Building the Kantorovich potential of three dipoles on 10 sites of a triangular lattice

A finite lattice model has three dipoles, at most one per site. Along two unit vectors at 60°, the sites are A (3,0), B (4,0), C (2,1), D (3,1), E (4,1), F (0,2), G (1,2), H (2,2), J (3,2), K (0,3):

      A B
     C D E
  F G H J
   K

The dipolar pair energy 400/r³ is rounded to w = 400, 77, 50, 22, 15, 10, 9 at squared distances r² = 1, 3, 4, 7, 9, 12, 13. The mean occupations are ρ = A 0.8, B 0.2, C 0.2, D 0.2, E 0.1, F 0.7, G 0.3, H 0.1, J 0.1, K 0.3. A plan is a mixture of configurations (lists of occupied sites) with these means, and V is the least mean repulsion of any plan. No quantum state with these occupations has less.

The pair energies are
    B   C   D   E  F   G   H   J   K
A 400 400 400  77 22  50  77  50  15
B      77 400 400 10  22  50  77   9
C         400  50 77 400 400  77  50
D             400 22  77 400 400  22
E                  9  22  77 400  10
F                    400  50  15 400
G                        400  50 400
H                            400  77
J                                 22

Given any potential u on the sites, call a configuration's repulsion minus its sum of u its net energy. If c is the lowest of the 120 net energies, averaging gives V ≥ c + Σ u_i ρ_i. Start from the Fermi–Amaldi potential, 2/3 of Σ_{j≠i} w_ij ρ_j, rounded: u = A 197, B 323, C 438, D 430, E 197, F 191, G 391, H 305, J 175, K 293. The lowest is BCK, with c = 136 − 323 − 438 − 293 = −918, so V ≥ −918 + 802.4 = −115.6.

If every lowest configuration has at most k dipoles in a set S, but ρ(S) > k, raising u on S by δ gains δ(ρ(S) − k), until a fuller configuration ties. Each step scans many sets for an S with a large gain. It lists the configurations that are lowest, then one that ties with them soonest and its present net energy.
1. S = AFGK has ρ = 2.1 but gets 1 from BCK. AGK has 3 there, at 465 − 197 − 391 − 293 = −416, so δ = 502/2 = 251. Now u = (448, 323, 438, 430, 197, 442, 642, 305, 175, 544), c = −1169, V ≥ 160.5.
2. S = ABDF has ρ = 1.9 but gets 1 from AGK, BCK. AFG has 2 there, at 472 − 448 − 442 − 642 = −1060, so δ = 109. Now u = (557, 432, 438, 539, 197, 551, 642, 305, 175, 544), c = −1278, V ≥ 258.6.
3. S = ABDEFJK has ρ = 2.4 but gets 2 from AFG, AGK, BCK. AFK has 3 there, at 437 − 557 − 551 − 544 = −1215, so δ = 63. Now u = (620, 495, 438, 602, 260, 614, 642, 305, 238, 607), c = −1404, V ≥ 283.8.
4. S = DEHJ has ρ = 0.5 but gets none from AFG, AFK, AGK, BCK. ADF has 1 there, at 444 − 620 − 602 − 614 = −1392, so δ = 12. Now u = (620, 495, 438, 614, 272, 614, 642, 317, 250, 607), c = −1404, V ≥ 289.8.
5. S = EJ has ρ = 0.2 but gets none from ADF, ADK, AFG, AFK, AGK, BCK. AEF has 1 there, at 108 − 620 − 272 − 614 = −1398, so δ = 6. Now u = (620, 495, 438, 614, 278, 614, 642, 317, 256, 607), c = −1404, V ≥ 291.
6. S = H has ρ = 0.1 but gets none from ADF, ADK, AEF, AFG, AFK, AGK, BCK. AFH has 1 there, at 149 − 620 − 614 − 317 = −1402, so δ = 2. Now u = (620, 495, 438, 614, 278, 614, 642, 319, 256, 607), c = −1404, V ≥ 291.2.
7. S = J has ρ = 0.1 but gets none from ADF, ADK, AEF, AFG, AFH, AFK, AGK, BCK. AFJ has 1 there, at 87 − 620 − 614 − 256 = −1403, so δ = 1. Now u = (620, 495, 438, 614, 278, 614, 642, 319, 257, 607), c = −1404, V ≥ 291.3.

The lowest configurations can now be mixed into ρ, and such a plan attains the bound:
probability | configuration | repulsion | sum of u
0.2 | ADF | 400 + 22 + 22 = 444 | 1848
0.2 | AFG | 22 + 50 + 400 = 472 | 1876
0.2 | BCK | 77 + 9 + 50 = 136 | 1540
0.1 | AEF | 77 + 22 + 9 = 108 | 1512
0.1 | AFH | 22 + 77 + 50 = 149 | 1553
0.1 | AFJ | 22 + 50 + 15 = 87 | 1491
0.1 | AGK | 50 + 15 + 400 = 465 | 1869
Hence V = 0.2·444 + 0.2·472 + 0.2·136 + 0.1·108 + 0.1·149 + 0.1·87 + 0.1·465 = 291.3, which is 310.54 below the mean field, Σ_{i<j} w_ij ρ_i ρ_j = 601.84. Relative to that 310.54, the gap was 131% initially, 11% after step 2, 0.48% after step 4 and 0.032% after step 6.

An error in the potential leaves the bound valid, at this price:
change | a lowest configuration | change in c | change in Σ u_i ρ_i | loss
u_A + 5 | ADF | −5 | 4 | 1
u_A − 5 | BCK | 0 | −4 | 4
u_G + 5 | AFG | −5 | 1.5 | 3.5
u_G − 5 | ADF | 0 | −1.5 | 1.5
u_B + 5 | BCK | −5 | 1 | 4
u_B − 5 | ADF | 0 | −1 | 1
u_D + 5 | ADF | −5 | 1 | 4
u_D − 5 | AEF | 0 | −1 | 1